The Neumann gap of a polyomino of 13 squares

· A · · · ·
· B · · · ·
· C D E F G
H I J · · ·
K L M · · ·

With ∂ψ/∂n = 0 on the boundary of these 13 unit squares, the continuum −∇² has λ₁ = 0. Bound λ₂. Does the Payne–Weinberger bound for convex regions survive?

Bounds are rounded outwards (lower ones down, upper ones up). Widths and ratios come from the printed bounds.

Let m be the mean of ψ on a square. Over adjacent pairs, Σ(m − m′)² ≤ ∫|∇ψ|², and the variance within the squares is at most ∫|∇ψ|²/π². Adding the variances between and within them gives 1/λ₂ ≤ 1/a + 1/π², where a is the gap of the squares' graph Laplacian.

Dropping DJ, KL and LM leaves a tree. Join every pair of squares by its path. By Cauchy–Schwarz, 13/a is at most the largest total length of the paths through one link.

link | smaller side | sizes | each side's summed distances to it | total length
CI | HIJKLM | 6, 7 | 7, 13 | 6×7 + 7×7 + 6×13 = 169
CD | DEFG | 4, 9 | 6, 16 | 4×9 + 9×6 + 4×16 = 154
DE | EFG | 3, 10 | 3, 25 | 3×10 + 10×3 + 3×25 = 135
EF | FG | 2, 11 | 1, 35 | 2×11 + 11×1 + 2×35 = 103
HI | HK | 2, 11 | 1, 24 | 2×11 + 11×1 + 2×24 = 81
IJ | JM | 2, 11 | 1, 24 | 2×11 + 11×1 + 2×24 = 81
BC | AB | 2, 11 | 1, 23 | 2×11 + 11×1 + 2×23 = 79
FG | G | 1, 12 | 0, 46 | 12 + 46 = 58
HK | K | 1, 12 | 0, 35 | 12 + 35 = 47
JM | M | 1, 12 | 0, 35 | 12 + 35 = 47
AB | A | 1, 12 | 0, 34 | 12 + 34 = 46
IL | L | 1, 12 | 0, 26 | 12 + 26 = 38

So a ≥ 1/13 and λ₂ ≥ 0.0763. The full Laplacian has the diagonal (1, 2, 3, 3, 2, 2, 1, 2, 4, 3, 2, 3, 2). With 0.183 taken off it, the pivots are 0.817, 0.593, 1.13, 1.93, 1.30, 1.05, −0.138, 1.82, 2.52, 2.71, 1.13, 1.02, 0.034. Only G's is negative, so a > 0.183 and λ₂ ≥ 0.179. From above, try a bilinear ψ with these corner values:

 · −8 −8  ·  ·  ·  ·
 · −7 −7  ·  ·  ·  ·
 · −5 −4  5 14 21 24
−7 −6 −3  2 14 21 24
−7 −7 −5 −4  ·  ·  ·
−7 −7 −6 −5  ·  ·  ·

Summed from A to M, ∫|∇ψ|² = (6 + 40 + 28 + 316 + 684 + 294 + 54 + 4 + 52 + 166 + 0 + 16 + 12)/6 = 836/3, ∫ψ² = (2028 + 1210 + 742 + 154 + 3096 + 11172 + 18252 + 1642 + 1018 + 304 + 1764 + 1414 + 906)/36 = 21851/18 and ∫ψ = −7/4. Without its mean, ψ gives λ₂ ≤ 0.230. On triangles of diameter h, Crouzeix–Raviart elements with Liu's correction, and conforming linear ones, give these lower and upper bounds:

h | edges | lower | upper | width/upper | time
1 | 89 | 0.195 | 0.230 | 15% | 10 ms
1/2 | 334 | 0.205 | 0.218 | 6.0% | 20 ms
1/4 | 1292 | 0.2088 | 0.2138 | 2.3% | 40 ms
1/8 | 5080 | 0.2102 | 0.2123 | 0.99% | 0.2 s (also bounding λ₃ to λ₆)

The farthest corners are 6 apart across and 3 in height. For a convex region, Payne and Weinberger would give λ₂ ≥ π²/45 = 0.219. Here that is false: it is 1.03 times the upper bound 0.2123.